Raising a lower bound with T1 and T2 operators, a few at a time: 4 electrons in 5 orbitals of the singlet C#C[C]F with its C1–C2 bond stretched to 2.15 Å

The singlet C₃HF (SMILES C#C[C]F, with its heavy atoms numbered from the left), with its C1–C2 bond stretched from 1.22 to 2.15 Å. It lies in the xy plane. Bond lengths in Å: C2–C3 1.37; C1–H 1.05. We keep 4 electrons in 5 localized RHF/cc-pVDZ orbitals, and freeze the other 24. Filled in the mean field: 1 = σ(C1–H), 2 = p(C1). Empty: 3 = pz(C1), 4 = π*(C2–C3), 5 = σ*(C1–H).

Let a_p and b_p remove an up and a down electron from orbital p, and E_pq = a_p†a_q + b_p†b_q. Then H = Σ h_pq E_pq + ½ Σ (pq|rs) (E_pq E_rs − δ_qr E_ps) is defined by these rounded integrals, with h_pq = h_qp and (pq|rs) = (qp|rs) = (rs|pq). Any others are set to zero. That can drop small repulsion integrals. With that and the rounding, this H is only a model of the active space. Energies are in millihartree.
h11 = −2451, h22 = −1818, h33 = −1886, h44 = −688, h55 = −1410, h12 = −44, h14 = −4, h15 = −195, h24 = 169, h25 = −7, h45 = 27
(11|11) = 668, (11|22) = 495, (11|33) = 530, (11|44) = 192, (11|55) = 621, (22|22) = 534, (22|33) = 508, (22|44) = 233, (22|55) = 445, (33|33) = 606, (33|44) = 228, (33|55) = 474, (44|44) = 517, (44|55) = 182, (55|55) = 651
(12|12) = 69, (13|13) = 76, (14|14) = 3, (15|15) = 130, (23|23) = 29, (24|24) = 20, (25|25) = 27, (34|34) = 2, (35|35) = 32, (45|45) = 2
(11|12) = −10, (11|14) = 8, (11|15) = 43, (11|24) = −61, (11|45) = −3, (22|12) = 21, (22|14) = −4, (22|15) = 94, (22|24) = −60, (22|25) = 7, (22|45) = −4, (33|12) = 6, (33|14) = −2, (33|15) = 111, (33|24) = −57, (33|45) = −2, (44|12) = 3, (44|14) = −2, (44|15) = 21, (44|24) = 43, (44|25) = −2, (44|45) = 2, (55|12) = −4, (55|14) = 7, (55|15) = −21, (55|24) = −53, (55|25) = 4, (55|45) = −6
(12|14) = −14, (12|24) = −5, (12|25) = 35, (12|45) = −9, (13|23) = 9, (13|34) = −4, (13|35) = 44, (14|25) = −7, (14|45) = 2, (15|24) = −16, (15|25) = −5, (15|45) = 4, (23|34) = −6, (23|35) = 5, (24|25) = −3, (25|45) = −6, (34|35) = −2

E₀ is the lowest energy of this finite-basis H for 4 electrons with total spin 0. ⟨H⟩ is linear in the moments γ_pq = ⟨E_pq⟩ and Γ(pq|rs) = ⟨E_pq E_rs⟩ − δ_qr γ_ps, the spin-free one- and two-electron reduced density matrices (RDMs). As H is real, we can take the state to be real, with γ_pq = γ_qp and Γ(pq|rs) = Γ(rs|pq) = Γ(qp|sr). Minimizing ⟨H⟩ over all values of the moments that meet a chosen set of necessary conditions is a semidefinite program, and gives a lower bound (the variational 2-RDM method, or bootstrap).

Our operators are the excitations E_pq, the triplet excitations M_pq = √6 b_p†a_q, the singlet pairs S_pq = b_q a_p + b_p a_q, the triplet pairs T_pq = √6 a_q a_p, the hole pairs S† and T†, and c_p = √2 a_p and c†. The square roots only clear fractions. Averaging a state over all directions of its spin leaves γ and Γ unchanged, so we always do so, for trial states too. Then γ and Γ determine the averages of our operators' products, through ⟨a_p†a_q⟩ = γ_pq/2, ⟨a_p†b_r†b_s a_q⟩ = [2Γ(pq|rs) + Γ(ps|rq)]/6 and ⟨a_p†a_r†a_s a_q⟩ = [Γ(pq|rs) − Γ(ps|rq)]/6, and the same with a and b exchanged.

The N-representability conditions that we impose are:
- Sum rules, two for the number of electrons and one for the total spin: Σ γ_pp = 4, Σ_r Γ(pq|rr) = 3γ_pq and Σ_r Γ(pr|rq) = 0.
- The square O†O has ⟨O†O⟩ ≥ 0 for every real combination O of the operators in a chosen basis, so that their moment matrix ⟨A†B⟩ is positive semidefinite. It has a block for each type of operator, and the constant 1 counts as type E. Complete blocks give the P (S, T), Q (S†, T†) and G (E, M) conditions.

For a cubic operator O, the three-body terms cancel in the anticommutator {O†, O} = O†O + OO†, which we take as its square. So ⟨{O†, O}⟩ ≥ 0 is one more condition on the same moments (Erdahl). Cubic operators in the basis get blocks of their own, with entries ⟨{A†, B}⟩. The blocks Ec and Ma hold the products E_pq c_r (spin 1/2) and M_pq a_r (spin 3/2), and if complete they give the T2 condition. Sc and Ta hold S_pq c_r (spin 1/2) and T_pq a_r (spin 3/2), and give T1. Not all are independent, as S_pq c_r + S_qr c_p + S_rp c_q = 0.

This H is small enough to diagonalize, so we do that first. To make a trial state, we take the main kets of the exact lowest state, and optimize and round their amplitudes. This trial state, which we don't normalize, gives an upper bound. In its kets, pq creates the singlet pair a_p†b_q† + a_q†b_p†, and pp creates a_p†b_p†.
ψ = 500|11 22⟩ − 185|11 33⟩ − 33|22 55⟩ − 20|22 33⟩ + 13|33 55⟩ − 8|11 44⟩ − 8|12 33⟩ − 5|11 55⟩ + 5|15 33⟩ − 3|12 45⟩ + 3|15 24⟩ + 2|11 25⟩ − 2|12 55⟩ − 2|15 22⟩ − 2|24 33⟩ + |11 45⟩ − |15 44⟩
Its energy is U ≈ −5517.260, and its correlation energy, counted from its first ket, is 23. The orbitals hold 1.99, 1.76, 0.24, 0.00 and 0.01 electrons. By the gap we mean U minus the lower bound, and by a gain or loss a rise or fall of the lower bound. We also use E₀ to judge our progress and decide when to stop.

We start with every linear and quadratic operator in the basis. The bound is then −5518.427.

At each step we look for single operators or small groups that would rule out the current minimizer, and shortlist them, mainly by cheap estimates that use ψ. We try each candidate by solving again, and keep the one that raises the bound most per operator. Those that we show or work through are picked afterwards: the winner, and a sample that favours large gains and violations. Choices are made before rounding, and ties or very near ties are broken arbitrarily. Gains, losses and computed bounds follow from the rounded gaps, so a very small gain or loss shows as zero. Moments, matrix entries, weights and other diagnostics are each rounded from unrounded values, so they can disagree in the last digits, or show as zero when small. Numbers are computed in floating point unless they are called proved. Proved bounds are rounded outwards, and the windows between them come from the printed numbers, as do percentages. By the minimizer we mean the optimal moments, taken near their analytic centre if they aren't unique.

In tables, O combines the new operators, and perhaps some already in the basis, so that its square has a negative average at the minimizer.

Steps 1 to 3, showing only what we keep:
step | gap | add | O | ⟨{O†, O}⟩ | in ψ | gain
1 | 1.167 | S11c5, S22c5 | S11c5 − 0.1 S22c5 | −0.0093 | 0.00053 | 0.406
2 | 0.761 | S55c1 | S11c5 + 0.3 S55c1 − 0.11 S22c5 | −0.0010 | 0.0014 | 0.045
3 | 0.716 | S22c1, S33c1 | S11c5 + 0.6 S55c1 − 0.3 S33c1 − 0.1 S22c1 − 0.1 S22c5 | −0.0032 | 0.0017 | 0.084

The dual solution is a certificate: it writes ⟨H⟩ as the bound plus nonnegative terms, such as weighted squares. A term's slack is its value in ψ, so the slacks add up to the gap and show where the bound, or ψ, falls short. In a tight certificate, an operator's square can therefore have a large weight only if the operator nearly annihilates ψ. A certificate's split into squares isn't unique, so squares that we quote in different places can come from different splits. If a square averages to −v at the minimizer, forcing it up to zero should raise the bound by about kv²/2, where k is its stiffness. A new operator often gains more than that, since it allows other squares too. One extra solve gives the stiffness of every square: 1/k = gᵀ(∇²Φ)⁻¹g, where g is the gradient of that average with respect to the independent moments, and Φ = −μ Σ log det is the interior-point solver's barrier, summed over the blocks and scalar inequalities, at the central path's point with μ = gap/200.

Step 4. The gap is 0.632. We try 25 candidates, and show 7.
Slack in each block or other part of the certificate, leaving out any that rounds to zero: E 0.14, M 0.26, S 0.08, S† 0.07, T 0.02, Sc 0.06.
(a) The minimizer has Γ(12|22) = 0.0043 (0.0016 in ψ; coefficient 42 in ⟨H⟩, counting every term with this moment) and Γ(11|12) = 0.0122 (0.0104 in ψ; coefficient −20 in ⟨H⟩). For A = M11a2, B = M21a2 and C = M12a5,
⟨{A†, A}⟩ = 3γ11 − 3Γ(11|11) − Γ(11|22) − 2Γ(12|21) = 0.0015
⟨{A†, B}⟩ = 3γ12 − 3Γ(11|12) − 3Γ(12|22) = −0.0100, ⟨{B†, B}⟩ = 3γ22 − Γ(11|22) − 2Γ(12|21) − 3Γ(22|22) = 0.024
⟨{A†, C}⟩ = 3Γ(11|15) + Γ(12|25) − Γ(15|22) = −0.024, ⟨{B†, C}⟩ = 3Γ(12|15) = 0.00, ⟨{C†, C}⟩ = 3γ11 − 2Γ(11|22) − 2Γ(11|55) − Γ(12|21) − Γ(15|51) + Γ(22|55) − Γ(25|52) = 0.75
So O = A + 0.4B + 0.03C has ⟨{O†, O}⟩ = −0.0034, against 0.00049 in ψ.
Adding M11a2, M12a5 and M21a2 would give the enlarged matrix the lowest eigenvalue −0.0029, whose eigenvector's square has stiffness 9300, which suggests a gain of 0.039. They gain 0.047, though none of them helps alone.
(b) The minimizer has Γ(12|51) = −0.013 (−0.007 in ψ; coefficient 0 in ⟨H⟩) and Γ(23|53) = −0.009 (−0.003 in ψ; coefficient 10 in ⟨H⟩). For A = S15c2, B = S55c1, C = S33c1 and D = S22c1,
⟨{A†, A}⟩ = 4 − 2γ11 − 2γ22 − 2γ55 + Γ(11|22) + 2Γ(11|55) + 2Γ(15|51) + Γ(22|55) = 0.0020
⟨{A†, B}⟩ = 2γ25 + 2Γ(12|51) − 2Γ(25|55) = −0.0013, ⟨{B†, B}⟩ = 8 − 4γ11 − 8γ55 + 4Γ(11|55) + 4Γ(55|55) = 0.0120
⟨{A†, C}⟩ = −2Γ(23|53) = 0.0176, ⟨{B†, C}⟩ = 4Γ(35|35) = 0.0494, ⟨{C†, C}⟩ = 8 − 4γ11 − 8γ33 + 4Γ(11|33) + 4Γ(33|33) = 0.968
⟨{A†, D}⟩ = 2γ25 − 2Γ(11|25) − 2Γ(12|51) − 2Γ(22|25) = −0.0260, ⟨{B†, D}⟩ = 4Γ(25|25) = −0.092, ⟨{C†, D}⟩ = 4Γ(23|23) = −2.535, ⟨{D†, D}⟩ = 8 − 4γ11 − 8γ22 + 4Γ(11|22) + 4Γ(22|22) = 6.95
So O = A + 0.6B − 0.4C − 0.13D has ⟨{O†, O}⟩ = −0.0032, against 0.0028 in ψ.
Adding S15c2 would give eigenvalue −0.0034 and stiffness 3700, so we expect 0.021. It gains 0.048.
Gains from other candidates: S14c5 → 0.010; S25c1 → 0.018; S25c4 → 0.018; S33c2 → 0.047; S55c2 → 0.015.
We keep S15c2, which takes three electrons from σ(C1–H), p(C1) and σ*(C1–H). Since S15c2 takes an electron from the nearly empty σ*(C1–H), and its adjoint puts an electron into the nearly full σ(C1–H), both nearly annihilate ψ, and its square averages to only 0.0025 there. The new certificate has S15c2 in the square of S11c5 + 0.35 S55c1 + 0.19 S15c2 − 0.14 S33c1 + …, with weight 71, and its cross terms with S15c2 supply 7.2 of the coefficient 10 of Γ(23|53) in ⟨H⟩.

Step 5. The gap is 0.584. We try 25 candidates, and show 10.
(a) The minimizer has Γ(13|32) = −0.017 (−0.011 in ψ; coefficient 18 in ⟨H⟩). For A = M11a2 and B = M31a3,
⟨{A†, A}⟩ = 3γ11 − 3Γ(11|11) − Γ(11|22) − 2Γ(12|21) = 0.0016
⟨{A†, B}⟩ = −Γ(12|33) − 2Γ(13|32) = 0.0121, ⟨{B†, B}⟩ = 3γ33 − Γ(11|33) − 2Γ(13|31) − 3Γ(33|33) = 0.030
So O = A − 0.4B has ⟨{O†, O}⟩ = −0.0033, against 0.0010 in ψ.
Adding M11a2 and M31a3 would give eigenvalue −0.0028 and stiffness 6300, so we expect 0.025. They gain 0.039, though neither helps alone.
(b) The minimizer has γ55 = 0.0102 (0.0096 in ψ) and Γ(11|55) = 0.0006 (0.0011 in ψ). For A = S11c5, B = S22c5, C = S55c1 and D = S24c5,
⟨{A†, A}⟩ = 8 − 8γ11 − 4γ55 + 4Γ(11|11) + 4Γ(11|55) = 0.01298
⟨{A†, B}⟩ = 4Γ(12|12) = 0.1083, ⟨{B†, B}⟩ = 8 − 8γ22 − 4γ55 + 4Γ(22|22) + 4Γ(22|55) = 0.970
⟨{A†, C}⟩ = 4γ15 − 4Γ(11|15) − 4Γ(15|55) = −0.0012, ⟨{B†, C}⟩ = −4Γ(12|52) = 0.005, ⟨{C†, C}⟩ = 8 − 4γ11 − 8γ55 + 4Γ(11|55) + 4Γ(55|55) = 0.012
⟨{A†, D}⟩ = 4Γ(12|14) = 0.0251, ⟨{B†, D}⟩ = −4γ24 + 4Γ(22|24) + 2Γ(24|55) = 0.006, ⟨{C†, D}⟩ = −2Γ(12|54) − 2Γ(14|52) = 0.000, ⟨{D†, D}⟩ = 4 − 2γ22 − 2γ44 − 2γ55 + 2Γ(22|44) + Γ(22|55) + 2Γ(24|42) + Γ(44|55) = 0.49
So O = A − 0.11B + 0.1C − 0.05D has ⟨{O†, O}⟩ = −0.00056, against 0.00067 in ψ.
Adding S24c5 would give eigenvalue −0.00090 and stiffness 37000, so we expect 0.015. It gains 0.034.
(c) The minimizer has γ55 = 0.0102 (0.0096 in ψ) and Γ(13|13) = −0.077 (−0.070 in ψ; coefficient 76 in ⟨H⟩). For A = S11c5 and B = S33c5,
⟨{A†, A}⟩ = 8 − 8γ11 − 4γ55 + 4Γ(11|11) + 4Γ(11|55) = 0.01298
⟨{A†, B}⟩ = 4Γ(13|13) = −0.3074, ⟨{B†, B}⟩ = 8 − 8γ33 − 4γ55 + 4Γ(33|33) + 4Γ(33|55) = 6.94
So O = A + 0.04B has ⟨{O†, O}⟩ = −0.00051, against 0.00093 in ψ.
Adding S33c5 would give eigenvalue −0.0011 and stiffness 17000, so we expect 0.010. It gains 0.019.
Gains from other candidates: M11a2 and M21a2 → 0.039; M22a3 → 0.001; S11c2 → 0.006; S12c5 → 0.007; S25c1 → 0.007; S25c4 → 0.022; S33c2 → 0.013.
We keep S24c5, which takes three electrons from p(C1), π*(C2–C3) and σ*(C1–H). The new certificate has S24c5 in the square of S11c5 + 0.34 S55c1 + 0.19 S15c2 − 0.022 S24c5 + …, with weight 73, and its cross terms with S24c5 supply −13 of the coefficient −28 of Γ(12|14) in ⟨H⟩.

Step 6. The gap is 0.550. We try 25 candidates, and show 9.
(a) The minimizer has Γ(12|22) = 0.005 (0.002 in ψ; coefficient 42 in ⟨H⟩) and Γ(11|12) = 0.0118 (0.0104 in ψ; coefficient −20 in ⟨H⟩). For A = M11a2 and B = M21a2,
⟨{A†, A}⟩ = 3γ11 − 3Γ(11|11) − Γ(11|22) − 2Γ(12|21) = 0.0016
⟨{A†, B}⟩ = 3γ12 − 3Γ(11|12) − 3Γ(12|22) = −0.0121, ⟨{B†, B}⟩ = 3γ22 − Γ(11|22) − 2Γ(12|21) − 3Γ(22|22) = 0.027
So O = A + 0.4B has ⟨{O†, O}⟩ = −0.0038, against 0.0010 in ψ.
Adding M11a2 and M21a2 would give eigenvalue −0.0033 and stiffness 5100, so we expect 0.028. They gain 0.038, though neither helps alone.
(b) The minimizer has Γ(13|13) = −0.078 (−0.070 in ψ; coefficient 76 in ⟨H⟩) and γ55 = 0.0103 (0.0096 in ψ). For A = S11c5, B = S22c5 and C = S33c5,
⟨{A†, A}⟩ = 8 − 8γ11 − 4γ55 + 4Γ(11|11) + 4Γ(11|55) = 0.0133
⟨{A†, B}⟩ = 4Γ(12|12) = 0.1077, ⟨{B†, B}⟩ = 8 − 8γ22 − 4γ55 + 4Γ(22|22) + 4Γ(22|55) = 0.96
⟨{A†, C}⟩ = 4Γ(13|13) = −0.3121, ⟨{B†, C}⟩ = 4Γ(23|23) = −2.511, ⟨{C†, C}⟩ = 8 − 8γ33 − 4γ55 + 4Γ(33|33) + 4Γ(33|55) = 6.95
So O = A + 0.1B + 0.08C has ⟨{O†, O}⟩ = −0.0012, against 0.0019 in ψ.
Adding S33c5 would give eigenvalue −0.0018 and stiffness 14000, so we expect 0.023. It gains 0.030.
Gains from other candidates: E41c5 → 0.001; M11a2, M21a2 and M32a3 → 0.041; M11a2 and M31a3 → 0.039; S12c5 → 0.009; S13c5 and S23c5 → 0.031; S25c1 → 0.009; S33c2 → 0.014.
We keep S33c5, which takes three electrons from pz(C1) and σ*(C1–H). To see why S11c5 and S33c5 go together, note that (S11c5)†|22 33⟩ = (S33c5)†|11 22⟩. These kets have amplitudes −20 and 500 in ψ, so they cancel in the adjoint of S11c5 + 0.04 S33c5. Its square averages to 0.00093 in ψ, against 0.012 for S11c5 alone. The new certificate has S33c5 in the square of S11c5 + 0.29 S55c1 + 0.16 S15c2 + 0.018 S33c5 + …, with weight 73.

Step 7. The gap is 0.520. We try 25 candidates, and show 9.
Terms with most slack, taking at most one from each block: the square of M11 + 0.42 M55 + 0.11 M54 + 0.06 M15 + … with weight 153 has 0.15; the square of E15 + 0.59 E54 − 0.38 E12 − 0.41 + … with weight 129 has 0.07; the square of S11c5 + 0.33 S55c1 + 0.18 S15c2 − 0.12 S33c1 + … with weight 83 has 0.06.
(a) The minimizer has Γ(11|12) = 0.0117 (0.0104 in ψ; coefficient −20 in ⟨H⟩) and Γ(11|55) = 0.00141 (0.00106 in ψ). For A = M11a5 and B = M12a5,
⟨{A†, A}⟩ = 3γ11 − 3Γ(11|11) − Γ(11|55) − 2Γ(15|51) = 0.00113
⟨{A†, B}⟩ = −3Γ(11|12) + Γ(12|55) − Γ(15|52) = −0.0339, ⟨{B†, B}⟩ = 3γ11 − 2Γ(11|22) − 2Γ(11|55) − Γ(12|21) − Γ(15|51) + Γ(22|55) − Γ(25|52) = 0.75
So O = A + 0.05B has ⟨{O†, O}⟩ = −0.00039, against 0.00070 in ψ.
Adding M11a5 and M12a5 would give eigenvalue −0.00041 and stiffness 300000, so we expect 0.025. They gain 0.020, though neither helps alone.
(b) The minimizer has γ33 = 0.249 (0.244 in ψ) and Γ(35|35) = 0.0133 (0.0113 in ψ; coefficient 32 in ⟨H⟩). For A = S55c1, B = S33c1, C = S33c2 and D = S22c1,
⟨{A†, A}⟩ = 8 − 4γ11 − 8γ55 + 4Γ(11|55) + 4Γ(55|55) = 0.01202
⟨{A†, B}⟩ = 4Γ(35|35) = 0.05303, ⟨{B†, B}⟩ = 8 − 4γ11 − 8γ33 + 4Γ(11|33) + 4Γ(33|33) = 0.9677
⟨{A†, C}⟩ = 0, ⟨{B†, C}⟩ = −4γ12 + 4Γ(12|33) = 0.0371, ⟨{C†, C}⟩ = 8 − 4γ22 − 8γ33 + 4Γ(22|33) + 4Γ(33|33) = 0.0147
⟨{A†, D}⟩ = 4Γ(25|25) = −0.1006, ⟨{B†, D}⟩ = 4Γ(23|23) = −2.5559, ⟨{C†, D}⟩ = −4Γ(13|23) = −0.0806, ⟨{D†, D}⟩ = 8 − 4γ11 − 8γ22 + 4Γ(11|22) + 4Γ(22|22) = 6.955
So O = A − 0.66B + 0.4C − 0.22D has ⟨{O†, O}⟩ = −0.00085, against 0.0032 in ψ.
Adding S33c2 would give eigenvalue −0.0015 and stiffness 5200, so we expect 0.006. It gains 0.023.
(c) The minimizer has Γ(22|55) = 0.0134 (0.0157 in ψ). For A = S25c1 and B = S22c1,
⟨{A†, A}⟩ = 4 − 2γ11 − 2γ22 − 2γ55 + Γ(11|22) + Γ(11|55) + 2Γ(22|55) + 2Γ(25|52) = 0.00017
⟨{A†, B}⟩ = −4γ25 + 2Γ(11|25) + 4Γ(22|25) = 0.060, ⟨{B†, B}⟩ = 8 − 4γ11 − 8γ22 + 4Γ(11|22) + 4Γ(22|22) = 6.95
So O = A − 0.01B has ⟨{O†, O}⟩ = −0.00034, against 0.0010 in ψ.
Adding S25c1 would give eigenvalue −0.0015 and stiffness 1100, so we expect 0.001. It gains 0.001.
Gains from other candidates: M11a2, M21a2 and M32a3 → 0.025; S11c2 → 0.010; S11c2 and S33c2 → 0.027; S11c4 → 0.005; S12c4 → 0.002; S25c4 → 0.002.
We keep S33c2, which takes three electrons from p(C1) and pz(C1). The new certificate has S33c2 in the square of S11c5 + 0.33 S55c1 − 0.14 S33c1 + 0.08 S33c2 − 0.07 S22c5 + …, with weight 78, and its cross terms with S33c2 supply 3.7 of the coefficient 10 of Γ(23|53) in ⟨H⟩.

Step 8. The gap is 0.497. We try 27 candidates, and show 6.
Gains from some candidates: E12c5, E15c2, E25c1, E33c5 and E35c3 → 0.044; M22a3 → 0.000; S11c2 and S44c2 → 0.020; S11c3, S12c3, S13c2, S22c3 and S45c3 → 0.094; S12c5 → 0.012; S25c1 → 0.012.
A larger group can help where its members can't. So when progress is slow, we may also add many of a block's operators at once, and repeatedly drop those that the certificate needs least. Of the groups along the way that are small enough for one step (never over 14) and keep over 15% of the gain that the pruning starts with, we take the one that gains most per operator. Blocks that are hardly violated or lack fewer than four operators are left out. A dash means that the operators added gain too little to be worth pruning, or that pruning left no such group. In block Ec the pruning starts from only 64 of the missing operators.
block | lowest eigenvalue if complete | missing operators | gain from all | group left by pruning | its gain | per operator
Ec | −0.0061 | 125 | 0.467 | E12c5, E15c2, E25c1, E33c5, E35c3 | 0.044 | 0.0088
Ma | −0.0074 | 50 | 0.431 | M11a2, M11a5, M12a5, M21a2, M41a2, M51a2 | 0.198 | 0.033
Sc | −0.0075 | 41 | 0.331 | S11c2, S11c4, S13c5, S25c1, S35c1, S35c2, S44c2, S45c1 | 0.166 | 0.021
We keep M11a2, M11a5, M12a5, M21a2, M41a2 and M51a2.

Step 9. The gap is 0.299. We try 44 candidates, and show 8.
add | lowest eigenvector of the enlarged matrix | eigenvalue −v | eigenvector's square in ψ | k | kv²/2 | gain
M14a5 | 0.8 M11a2 − 0.5 M11a5 + 0.4 M21a2 + 0.005 M14a5 + … | −0.00013 | 0.00029 | 140000 | 0.001 | 0.004
M21a5 | 0.6 M11a5 + 0.6 M21a5 − 0.4 M11a2 + 0.09 M12a5 + … | −0.0031 | 0.00039 | 5800 | 0.028 | 0.047
M32a3 | 0.9 M32a3 + 0.5 M21a2 + 0.07 M11a5 + … | −0.00073 | 0.00011 | 6500 | 0.002 | 0.003
M42a4 | 0.8 M11a2 + 0.4 M21a2 + 0.4 M42a4 − 0.1 M11a5 + … | −0.00021 | 0.00019 | 82000 | 0.002 | 0.004
M51a5 | 0.6 M11a2 + 0.6 M51a5 + 0.5 M11a5 + 0.3 M21a2 + … | −0.00083 | 0.00045 | 36000 | 0.012 | 0.032
S12c5 | 0.8 S12c5 − 0.6 S11c5 − 0.2 S55c1 + 0.1 S33c1 + … | −0.0036 | 0.00093 | 4400 | 0.029 | 0.031
S14c2 | 0.9 S11c5 + 0.3 S15c2 + 0.2 S55c1 − 0.2 S14c2 + … | −0.00010 | 0.00052 | 340000 | 0.002 | 0.005
S25c1 | 0.7 S25c1 + 0.6 S11c5 + 0.3 S55c1 − 0.2 S33c1 + … | −0.0032 | 0.00039 | 2500 | 0.013 | 0.031
We keep M21a5, which takes two electrons from σ(C1–H) and σ*(C1–H) and puts one into p(C1). Since M21a5 takes an electron from the nearly empty σ*(C1–H), and its adjoint puts an electron into the nearly full σ(C1–H), both nearly annihilate ψ, and its square averages to only 0.0090 there. The new certificate has M21a5 in the square of M11a5 − 0.26 M11a2 + 0.17 M21a5 − 0.1 M21a2 + …, with weight 69, and its cross terms with M21a5 supply 7.1 of the coefficient 14 of Γ(22|25) in ⟨H⟩.

Step 10. The gap is 0.252. We try 41 candidates, and show 7.
Slack by part: E 0.050, M 0.058, S 0.034, S† 0.029, T 0.004, Ma 0.048, Sc 0.029.
Terms with most slack: the square of M11a5 + 0.08 M21a5 + 0.06 M12a5 + 0.03 M21a2 + … with weight 152 has 0.042; the square of S11c5 + 0.23 S55c1 − 0.1 S33c1 + 0.1 S33c2 + … with weight 91 has 0.029; the square of M55 + 0.63 M11 + 0.57 M44 + 0.46 M15 + … with weight 44 has 0.028.
add | eigenvector | −v | in ψ | k | kv²/2 | gain
M21a4 | M11a5 + 0.1 M21a5 + 0.08 M21a4 + 0.06 M12a5 + … | −0.00024 | 0.00014 | 1100000 | 0.032 | 0.030
M22a5 | 0.7 M21a5 + 0.5 M22a5 − 0.4 M11a5 − 0.1 M11a2 + … | −0.0017 | 0.00056 | 3100 | 0.004 | 0.010
M42a4 | 0.8 M11a2 + 0.4 M21a2 + 0.3 M42a4 − 0.3 M21a5 + … | −0.00015 | 0.00021 | 92000 | 0.001 | 0.002
M51a5 | 0.8 M11a5 + 0.5 M51a5 + 0.2 M11a2 + 0.1 M21a2 + … | −0.00031 | 0.00034 | 130000 | 0.006 | 0.015
S12c5 | 0.8 S12c5 + 0.3 S15c2 + 0.3 S55c1 + 0.3 S11c5 + … | −0.0012 | 0.00049 | 4700 | 0.003 | 0.004
S25c1 | 0.8 S25c1 − 0.4 S55c1 + 0.3 S33c1 − 0.1 S11c5 + … | −0.0017 | 0.00015 | 1400 | 0.002 | 0.004
S25c4 | 0.8 S15c2 + 0.5 S55c1 − 0.3 S33c1 + 0.019 S25c4 + … | −0.000045 | 0.0010 | 7100 | <0.001 | 0.000
We keep M21a4, which takes two electrons from σ(C1–H) and π*(C2–C3) and puts one into p(C1). The new certificate has M21a4 in the square of M11a5 + 0.08 M21a5 + 0.07 M21a4 + 0.06 M12a5 + …, with weight 150, and its cross terms with M21a4 supply −21 of the coefficient −32 of Γ(15|42) in ⟨H⟩.

Step 11. The gap is 0.222. We try 43 candidates, and show 8.
(a) The minimizer has Γ(11|33) = 0.4814 (0.4794 in ψ). For A = M11a3 and B = M31a2,
⟨{A†, A}⟩ = 3γ11 − 3Γ(11|11) − Γ(11|33) − 2Γ(13|31) = 0.00059
⟨{A†, B}⟩ = −3Γ(13|23) = −0.079, ⟨{B†, B}⟩ = 3γ33 + Γ(11|22) − 2Γ(11|33) − Γ(12|21) − Γ(13|31) − 2Γ(22|33) − Γ(23|32) = 5.23
So O = A + 0.015B has ⟨{O†, O}⟩ = −0.00060, against 0.0019 in ψ.
Adding M11a3 and M31a2 would give eigenvalue −0.00060 and stiffness 6200, so we expect 0.001. They gain 0.002.
(b) The minimizer has Γ(13|32) = −0.0138 (−0.0115 in ψ; coefficient 18 in ⟨H⟩). For A = M11a2, B = M31a3 and C = M21a5,
⟨{A†, A}⟩ = 3γ11 − 3Γ(11|11) − Γ(11|22) − 2Γ(12|21) = 0.00321
⟨{A†, B}⟩ = −Γ(12|33) − 2Γ(13|32) = 0.00483, ⟨{B†, B}⟩ = 3γ33 − Γ(11|33) − 2Γ(13|31) − 3Γ(33|33) = 0.0075
⟨{A†, C}⟩ = −3Γ(12|52) = 0.0035, ⟨{B†, C}⟩ = −2Γ(23|35) − Γ(25|33) = 0.0012, ⟨{C†, C}⟩ = 3γ22 − 2Γ(11|22) + Γ(11|55) − Γ(12|21) − Γ(15|51) − 2Γ(22|55) − Γ(25|52) = 0.011
So O = A − 0.6B − 0.2C has ⟨{O†, O}⟩ = −0.00056, against 0.00044 in ψ.
Adding M31a3 would give eigenvalue −0.00077 and stiffness 23000, so we expect 0.007. It gains 0.021.
Gains from other candidates: M12a4 → 0.009; M22a5 → 0.016; M33a5 → 0.017; M51a4 → 0.003; S12c5 → 0.007; S15c4 → 0.002.
We keep M31a3, which takes two electrons from σ(C1–H) and pz(C1) and puts one into pz(C1).

Step 12. The gap is 0.201. We try 39 candidates, and show 10.
add | eigenvector | −v | in ψ | k | kv²/2 | gain
M12a4 | 0.6 M11a5 − 0.6 M31a3 − 0.5 M21a2 + 0.018 M12a4 + … | −0.00017 | 0.00015 | 600000 | 0.009 | 0.016
M22a3, M31a2 | M22a3 − 0.014 M31a2 | −0.00085 | 0.0014 | 7400 | 0.003 | 0.003
M22a5 | 0.7 M21a5 − 0.5 M11a5 + 0.5 M22a5 − 0.1 M21a4 + … | −0.0018 | 0.00028 | 3900 | 0.006 | 0.011
M32a3 | 0.8 M32a3 − 0.6 M11a2 + 0.2 M21a5 − 0.2 M31a3 + … | −0.00027 | 0.00015 | 13000 | <0.001 | 0.001
M33a4 | 0.6 M31a3 + 0.6 M11a5 + 0.4 M21a2 − 0.05 M33a4 + … | −0.000031 | 0.00016 | 180000 | <0.001 | 0.001
M41a4 | 0.7 M31a3 + 0.6 M21a2 + 0.3 M41a4 − 0.2 M11a5 + … | −0.00020 | 0.000040 | 810000 | 0.016 | 0.015
M41a5 | 0.7 M41a5 + 0.5 M11a2 − 0.4 M11a5 + 0.3 M21a2 + … | −0.00067 | 0.00021 | 16000 | 0.004 | 0.005
M51a5 | 0.7 M51a5 − 0.5 M31a3 − 0.5 M21a2 + 0.2 M11a5 + … | −0.00059 | 0.00011 | 77000 | 0.013 | 0.015
S11c2 | 0.7 S11c5 + 0.5 S33c2 + 0.4 S55c1 + 0.02 S11c2 + … | −0.00034 | 0.0011 | 13000 | 0.001 | 0.002
S12c5 | 0.9 S12c5 + 0.3 S11c5 + 0.1 S55c1 + 0.1 S15c2 + … | −0.0013 | 0.0011 | 5100 | 0.004 | 0.007
We keep M12a4, which takes two electrons from p(C1) and π*(C2–C3) and puts one into σ(C1–H). The new certificate has M12a4 in the square of M11a5 − 0.26 M31a3 − 0.21 M21a2 + 0.014 M12a4 + …, with weight 143, and its cross terms with M12a4 supply −4.0 of the coefficient −14 of Γ(14|52) in ⟨H⟩.

Step 13. The gap is 0.185. We try 40 candidates, and show 9.
Slack by part: E 0.040, M 0.031, S 0.031, S† 0.038, T 0.008, Ma 0.014, Sc 0.023.
Terms with most slack: the square of S11† + 0.37 S22† + 0.31 S12† + 0.2 S15† + … with weight 93 has 0.029; the square of S11c5 + 0.17 S55c1 − 0.09 S22c5 + 0.09 S33c2 + … with weight 95 has 0.023; the square of M55 + 0.76 M11 + 0.26 M54 + 0.21 M44 + … with weight 27 has 0.021.
(a) For A = S12c5 and B = S33c5,
⟨{A†, A}⟩ = 4 − 2γ11 − 2γ22 − 2γ55 + 2Γ(11|22) + Γ(11|55) + 2Γ(12|21) + Γ(22|55) = −0.0001
⟨{A†, B}⟩ = 4Γ(13|23) = 0.097, ⟨{B†, B}⟩ = 8 − 8γ33 − 4γ55 + 4Γ(33|33) + 4Γ(33|55) = 6.97
So O = A − 0.01B has ⟨{O†, O}⟩ = −0.0013, against 0.0018 in ψ.
Adding S12c5 would give eigenvalue −0.0018 and stiffness 3500, so we expect 0.006. It gains 0.009.
(b) The minimizer has Γ(12|22) = 0.0035 (0.0016 in ψ; coefficient 42 in ⟨H⟩) and γ12 = 0.0123 (0.0120 in ψ; coefficient −88 in ⟨H⟩). For A = M11a5, B = M21a5, C = M22a5 and D = M51a2,
⟨{A†, A}⟩ = 3γ11 − 3Γ(11|11) − Γ(11|55) − 2Γ(15|51) = 0.0021
⟨{A†, B}⟩ = 3γ12 − 3Γ(11|12) − 2Γ(12|55) − Γ(15|52) = 0.00319, ⟨{B†, B}⟩ = 3γ22 − 2Γ(11|22) + Γ(11|55) − Γ(12|21) − Γ(15|51) − 2Γ(22|55) − Γ(25|52) = 0.0120
⟨{A†, C}⟩ = −Γ(11|22) − 2Γ(12|21) = 0.0004, ⟨{B†, C}⟩ = −3Γ(12|22) + Γ(12|55) − Γ(15|52) = −0.0093, ⟨{C†, C}⟩ = 3γ22 − 3Γ(22|22) − Γ(22|55) − 2Γ(25|52) = 0.0127
⟨{A†, D}⟩ = −3Γ(15|25) = −0.021, ⟨{B†, D}⟩ = −3Γ(25|25) = 0.087, ⟨{C†, D}⟩ = 3Γ(15|25) = 0.021, ⟨{D†, D}⟩ = 3γ55 + Γ(11|22) − 2Γ(11|55) − Γ(12|21) − Γ(15|51) − 2Γ(22|55) − Γ(25|52) = 5.24
So O = A − 0.8B − 0.6C + 0.02D has ⟨{O†, O}⟩ = −0.0022, against 0.0020 in ψ.
Adding M22a5 would give eigenvalue −0.0020 and stiffness 3700, so we expect 0.007. It gains 0.015.
(c) The minimizer has Γ(23|32) = 0.001 (−0.003 in ψ; coefficient 29 in ⟨H⟩) and Γ(22|33) = 0.012 (0.007 in ψ). For A = M22a3,
⟨{A†, A}⟩ = 3γ22 − 3Γ(22|22) − Γ(22|33) − 2Γ(23|32) = −0.00011
So O = A has ⟨{O†, O}⟩ = −0.00011, against 0.0027 in ψ.
Adding M22a3 would give eigenvalue −0.00011 and stiffness 5300, so we expect less than 0.001. It gains 0.000.
Gains from other candidates: M11a4 → 0.004; M21a3 and M22a3 → 0.002; M24a5 → 0.002; M33a5 → 0.012; M51a5 → 0.012; S35c1 and S35c2 → 0.000.
We keep M22a5, which takes two electrons from p(C1) and σ*(C1–H) and puts one into p(C1).

Step 14. The gap is 0.170. We try 35 candidates, and show 11.
(a) The minimizer has Γ(22|33) = 0.0082 (0.0065 in ψ) and Γ(23|32) = −0.0026 (−0.0033 in ψ; coefficient 29 in ⟨H⟩). For A = M21a2, B = M31a3 and C = M41a4,
⟨{A†, A}⟩ = 3γ22 − Γ(11|22) − 2Γ(12|21) − 3Γ(22|22) = 0.00271
⟨{A†, B}⟩ = −Γ(22|33) − 2Γ(23|32) = −0.00305, ⟨{B†, B}⟩ = 3γ33 − Γ(11|33) − 2Γ(13|31) − 3Γ(33|33) = 0.00363
⟨{A†, C}⟩ = −Γ(22|44) − 2Γ(24|42) = −0.00050, ⟨{B†, C}⟩ = −Γ(33|44) − 2Γ(34|43) = −0.00047, ⟨{C†, C}⟩ = 3γ44 − Γ(11|44) − 2Γ(14|41) − 3Γ(44|44) = 0.0017
So O = A + 0.9B + 0.5C has ⟨{O†, O}⟩ = −0.00034, against 0.00011 in ψ.
Adding M41a4 would give eigenvalue −0.00020 and stiffness 330000, so we expect 0.007. It gains 0.015.
(b) The minimizer has Γ(11|12) = 0.0108 (0.0104 in ψ; coefficient −20 in ⟨H⟩) and Γ(12|22) = 0.0020 (0.0016 in ψ; coefficient 42 in ⟨H⟩). For A = M11a2, B = M41a5, C = M21a2 and D = M12a5,
⟨{A†, A}⟩ = 3γ11 − 3Γ(11|11) − Γ(11|22) − 2Γ(12|21) = 0.00109
⟨{A†, B}⟩ = −Γ(12|54) − 2Γ(14|52) = −0.00048, ⟨{B†, B}⟩ = 3γ44 − 2Γ(11|44) + Γ(11|55) − Γ(14|41) − Γ(15|51) − 2Γ(44|55) − Γ(45|54) = 0.0004
⟨{A†, C}⟩ = 3γ12 − 3Γ(11|12) − 3Γ(12|22) = −0.00107, ⟨{B†, C}⟩ = −Γ(22|45) − 2Γ(24|52) = −0.0001, ⟨{C†, C}⟩ = 3γ22 − Γ(11|22) − 2Γ(12|21) − 3Γ(22|22) = 0.0027
⟨{A†, D}⟩ = 3Γ(11|15) + Γ(12|25) − Γ(15|22) = −0.0216, ⟨{B†, D}⟩ = −3Γ(12|14) = −0.008, ⟨{C†, D}⟩ = 3Γ(12|15) = −0.001, ⟨{D†, D}⟩ = 3γ11 − 2Γ(11|22) − 2Γ(11|55) − Γ(12|21) − Γ(15|51) + Γ(22|55) − Γ(25|52) = 0.75
So O = A + 0.8B + 0.4C + 0.04D has ⟨{O†, O}⟩ = −0.0010, against 0.00036 in ψ.
Adding M41a5 would give eigenvalue −0.00084 and stiffness 16000, so we expect 0.006. It gains 0.009.
Gains from other candidates: E52c5 and E55c2 → 0.001; M42a4 → 0.001; M42a5 → 0.007; M44a5 → 0.000; M51a5 → 0.015; M52a4 → 0.003; S14c2 → 0.009; S24c1 → 0.005; S25c1 → 0.004.
We keep M41a4, which takes two electrons from σ(C1–H) and π*(C2–C3) and puts one into π*(C2–C3). The new certificate has M41a4 in the square of M21a2 + 0.93 M31a3 − 0.76 M11a5 + 0.46 M41a4 + …, with weight 43, and its cross terms with M41a4 supply 31 of the coefficient 42 of Γ(15|44) in ⟨H⟩.

Step 15. The gap is 0.155. We try 32 candidates, and show 10.
(a) For A = M11a2, B = M41a5, C = M21a2 and D = M12a5,
⟨{A†, A}⟩ = 3γ11 − 3Γ(11|11) − Γ(11|22) − 2Γ(12|21) = 0.00116
⟨{A†, B}⟩ = −Γ(12|54) − 2Γ(14|52) = −0.00054, ⟨{B†, B}⟩ = 3γ44 − 2Γ(11|44) + Γ(11|55) − Γ(14|41) − Γ(15|51) − 2Γ(44|55) − Γ(45|54) = 0.0004
⟨{A†, C}⟩ = 3γ12 − 3Γ(11|12) − 3Γ(12|22) = −0.0014, ⟨{B†, C}⟩ = −Γ(22|45) − 2Γ(24|52) = −0.0002, ⟨{C†, C}⟩ = 3γ22 − Γ(11|22) − 2Γ(12|21) − 3Γ(22|22) = 0.0041
⟨{A†, D}⟩ = 3Γ(11|15) + Γ(12|25) − Γ(15|22) = −0.022, ⟨{B†, D}⟩ = −3Γ(12|14) = −0.008, ⟨{C†, D}⟩ = 3Γ(12|15) = −0.001, ⟨{D†, D}⟩ = 3γ11 − 2Γ(11|22) − 2Γ(11|55) − Γ(12|21) − Γ(15|51) + Γ(22|55) − Γ(25|52) = 0.75
So O = A + 0.9B + 0.3C + 0.04D has ⟨{O†, O}⟩ = −0.0012, against 0.00039 in ψ.
Adding M41a5 would give eigenvalue −0.00090 and stiffness 16000, so we expect 0.006. It gains 0.011.
(b) The minimizer has Γ(25|52) = −0.0086 (−0.0080 in ψ; coefficient 27 in ⟨H⟩). For A = S25c1 and B = S33c5,
⟨{A†, A}⟩ = 4 − 2γ11 − 2γ22 − 2γ55 + Γ(11|22) + Γ(11|55) + 2Γ(22|55) + 2Γ(25|52) = 0.00021
⟨{A†, B}⟩ = −2Γ(13|23) = −0.057, ⟨{B†, B}⟩ = 8 − 8γ33 − 4γ55 + 4Γ(33|33) + 4Γ(33|55) = 6.98
So O = A + 0.01B has ⟨{O†, O}⟩ = −0.00023, against 0.00044 in ψ.
Adding S25c1 would give eigenvalue −0.0016 and stiffness 1700, so we expect 0.002. It gains 0.003.
Gains from other candidates: E25c1, E52c5 and E55c2 → 0.000; M11a4 → 0.004; M32a3 → 0.002; M33a5 → 0.002; S11c2 → 0.001; S11c4 → 0.002; S14c2 → 0.008; S24c1 → 0.007.
We keep M41a5, which takes two electrons from σ(C1–H) and σ*(C1–H) and puts one into π*(C2–C3). The new certificate has M41a5 in the square of M11a2 + 0.72 M41a5 − 0.51 M11a5 − 0.33 M31a3 + …, with weight 12, and its cross terms with M41a5 supply −17 of the coefficient −18 of Γ(12|54) in ⟨H⟩.

Step 16. The gap is 0.144. We try 31 candidates, and show 8.
add | eigenvector | −v | in ψ | k | kv²/2 | gain
M11a4 | 0.7 M21a5 − 0.5 M11a4 − 0.3 M11a5 + 0.3 M41a5 + … | −0.00043 | 0.00042 | 35000 | 0.003 | 0.005
M14a5 | 0.8 M11a2 − 0.5 M11a5 + 0.3 M41a5 + 0.005 M14a5 + … | −0.00012 | 0.00010 | 450000 | 0.003 | 0.004
M14a5, M51a4 | 0.7 M41a5 + 0.6 M51a4 − 0.3 M11a2 + 0.3 M21a5 + … | −0.00080 | 0.00012 | 50000 | 0.016 | 0.023
M42a4 | 0.8 M11a2 − 0.5 M21a5 + 0.3 M42a4 + 0.1 M21a2 + … | −0.00010 | 0.00029 | 52000 | <0.001 | 0.000
M54a5 | 0.5 M21a5 − 0.5 M11a5 − 0.5 M54a5 + 0.4 M41a5 + … | −0.00020 | 0.00023 | 71000 | 0.001 | 0.003
S11c4 | 0.8 S15c2 + 0.5 S11c5 + 0.4 S55c1 + 0.09 S11c4 + … | −0.00015 | 0.00064 | 18000 | <0.001 | 0.001
S12c5 | 0.7 S12c5 + 0.6 S15c2 + 0.2 S55c1 − 0.1 S33c1 + … | −0.00079 | 0.000067 | 7200 | 0.002 | 0.004
S25c1 | 0.9 S25c1 − 0.3 S55c1 − 0.2 S15c2 + 0.2 S33c1 + … | −0.0016 | 0.00024 | 1800 | 0.002 | 0.004
We keep M14a5 and M51a4. Note that (M51a4)†|22 55⟩ = (M14a5)†|11 22⟩. These kets have amplitudes −33 and 500 in ψ, so they cancel in the adjoint of M51a4 + 0.066 M14a5. Its square averages to 0.0014 in ψ, against 0.028 for M51a4 alone. The new certificate has M14a5 in the square of M41a5 + 0.99 M51a4 − 0.54 M21a2 − 0.4 M11a5 + 0.06 M14a5 + …, with weight 18, and its cross terms with M14a5 supply 2.8 of the coefficient 16 of Γ(11|14) in ⟨H⟩.

Step 17. The gap is 0.121. We try 30 candidates, and show 8.
add | eigenvector | −v | in ψ | k | kv²/2 | gain
M24a5 | 0.6 M21a5 − 0.4 M11a5 − 0.4 M21a2 − 0.003 M24a5 + … | −0.000026 | 0.00013 | 30000 | <0.001 | 0.001
M32a3 | 0.8 M11a2 − 0.4 M32a3 − 0.2 M51a4 + 0.2 M11a5 + … | −0.00021 | 0.000073 | 77000 | 0.002 | 0.007
M44a5 | 0.9 M44a5 − 0.3 M11a5 − 0.3 M41a5 − 0.2 M51a4 + … | −0.00028 | 0.000081 | 74000 | 0.003 | 0.005
S11c2 | 0.7 S33c2 + 0.6 S15c2 + 0.4 S55c1 + 0.03 S11c2 + … | −0.00056 | 0.0021 | 6100 | 0.001 | 0.002
S11c2, S44c2, S55c2 | 0.9 S33c2 + 0.4 S15c2 + 0.04 S33c1 + 0.04 S11c5 + … | −0.0030 | 0.0015 | 1800 | 0.008 | 0.016
S12c5 | 0.8 S12c5 + 0.6 S15c2 + 0.2 S55c1 − 0.2 S11c5 + … | −0.00068 | 0.00010 | 8500 | 0.002 | 0.005
S14c2 | 0.9 S11c5 + 0.2 S55c1 − 0.2 S14c2 − 0.1 S33c1 + … | −0.000054 | 0.00032 | 680000 | 0.001 | 0.003
S25c1 | 0.9 S25c1 − 0.3 S55c1 + 0.2 S33c1 + 0.1 S11c5 + … | −0.0013 | 0.00020 | 2100 | 0.002 | 0.005
We keep M32a3, which takes two electrons from p(C1) and pz(C1) and puts one into pz(C1).

Step 18. The gap is 0.114. We try 30 candidates, and show 10.
Slack by part: E 0.028, M 0.008, S 0.017, S† 0.027, T 0.006, Ma 0.011, Sc 0.017.
Terms with most slack: the square of S11† + 0.3 S22† + 0.23 S12† + 0.15 S15† + … with weight 122 has 0.027; the square of S11c5 + 0.21 S55c1 − 0.12 S22c5 − 0.11 S33c1 + … with weight 82 has 0.017; the square of E15 + 0.12 E33 + 0.12 E11 − 0.42 + … with weight 373 has 0.016.
add | eigenvector | −v | in ψ | k | kv²/2 | gain
M22a4 | 0.6 M11a2 − 0.4 M51a4 − 0.3 M32a3 − 0.1 M22a4 + … | −0.000087 | 0.000081 | 260000 | 0.001 | 0.003
M33a5 | 0.6 M22a5 + 0.6 M33a5 + 0.4 M41a5 + 0.3 M51a4 + … | −0.00016 | 0.000037 | 76000 | 0.001 | 0.003
M42a5 | 0.5 M11a5 + 0.5 M21a2 + 0.4 M31a3 + 0.1 M42a5 + … | −0.00015 | 0.00018 | 75000 | 0.001 | 0.004
M44a5 | 0.9 M44a5 − 0.3 M41a5 − 0.3 M51a4 + 0.2 M41a4 + … | −0.00023 | 0.000079 | 75000 | 0.002 | 0.003
S11c2, S44c2 | 0.9 S33c2 + 0.3 S15c2 + 0.3 S55c1 + 0.2 S11c5 + … | −0.0015 | 0.0019 | 2500 | 0.003 | 0.006
S11c2, S44c2, S45c1, S55c2 | 0.9 S33c2 + 0.3 S15c2 + 0.2 S45c1 + 0.06 S11c5 + … | −0.0029 | 0.00088 | 1800 | 0.008 | 0.018
S11c2, S44c2, S55c2 | 0.9 S33c2 + 0.4 S15c2 + 0.07 S11c5 + 0.05 S33c1 + … | −0.0025 | 0.0015 | 1800 | 0.006 | 0.010
S11c4 | 0.7 S11c5 + 0.6 S15c2 + 0.4 S55c1 + 0.07 S11c4 + … | −0.000073 | 0.00042 | 47000 | <0.001 | 0.001
S12c5 | 0.7 S12c5 + 0.6 S15c2 + 0.2 S55c1 − 0.1 S33c1 + … | −0.00077 | 0.000088 | 8200 | 0.002 | 0.003
S25c1 | 0.9 S25c1 − 0.3 S55c1 + 0.2 S33c1 − 0.2 S15c2 + … | −0.0014 | 0.00019 | 2100 | 0.002 | 0.003
We keep S11c2, S44c2, S45c1 and S55c2. Note that S33c2|22 33⟩ = S11c2|11 22⟩. These kets have amplitudes −20 and 500 in ψ, so they cancel in S33c2 + 0.04 S11c2. Its square averages to 0.0061 in ψ, against 0.017 for S33c2 alone. The new certificate has S11c2 in the square of S33c2 + 0.57 S11c5 + 0.52 S15c2 + 0.04 S11c2 + …, with weight 14, and its cross terms with S11c2 supply −2.6 of the coefficient −14 of γ25 in ⟨H⟩.

With 29 operators added, the bound is −5517.356 and the gap is 0.096. We stop here, because little is left to gain in this way.

To judge what completing one block would gain, we can add up kv²/2 over the negative eigenvectors that it would have at the last minimizer:
block | lowest eigenvalue | Σ kv²/2 | gain
Ec | −0.0016 | 0.042 | 0.066
Ma | −0.0010 | 0.013 | 0.031
Sc | −0.0014 | 0.008 | 0.028
Ta | 0 | 0 | 0.000
Completing every cubic block would leave a gap of 0.029.

To see which of the first 17 choices still matter, we take each out of the final basis in turn:
operators | gain when added | loss if removed now
S11c5, S22c5 | 0.406 | 0.025
S55c1 | 0.045 | 0.009
S22c1, S33c1 | 0.084 | 0.029
S15c2 | 0.048 | 0.008
S24c5 | 0.034 | 0.015
S33c5 | 0.030 | 0.002
S33c2 | 0.023 | 0.028
M11a2, M11a5, M12a5, M21a2, M41a2, M51a2 | 0.198 | 0.281
M21a5 | 0.047 | 0.024
M21a4 | 0.030 | 0.049
M31a3 | 0.021 | 0.020
M12a4 | 0.016 | 0.015
M22a5 | 0.015 | 0.003
M41a4 | 0.015 | 0.019
M41a5 | 0.011 | 0.027
M14a5, M51a4 | 0.023 | 0.031
M32a3 | 0.007 | 0.001

The sum-of-squares certificate for the conditions that we chose, rounded to rational numbers and verified in exact arithmetic, proves E₀ ≥ −5517.357. These are some of its main squares:
weight | operator | slack
448 | E15 + 0.12 E33 + 0.11 E11 − 0.4 + … | 0.014
126 | S11† + 0.28 S22† + 0.21 S12† + 0.14 S33† + … | 0.027
148 | M11a5 − 0.26 M31a3 − 0.23 M21a2 + 0.11 M21a5 + … | 0.003
57 | S11c5 + 0.21 S33c2 + 0.15 S55c1 − 0.13 S22c5 + … | 0.008
45 | M41a5 + 0.66 M51a4 − 0.43 M41a4 − 0.27 M31a3 + … | 0.002
11 | S33c2 + 0.61 S15c2 + 0.3 S45c1 + 0.14 S55c1 + … | 0.010
Note that (S11c5)†|22 33⟩ = (S22c5)†|11 33⟩. These kets have amplitudes −20 and −185 in ψ, so they cancel in the adjoint of S11c5 − 0.11 S22c5. Its square averages to 0.00045 in ψ, against 0.012 for S11c5 alone.

With the trial state, we have proved −5517.357 ≤ E₀ ≤ −5517.259, a window of 0.098, or 0.43% of ψ's correlation energy. Our earlier diagonalization gave E₀ ≈ −5517.288, so the lower bound is off by 0.069 and the upper by 0.029.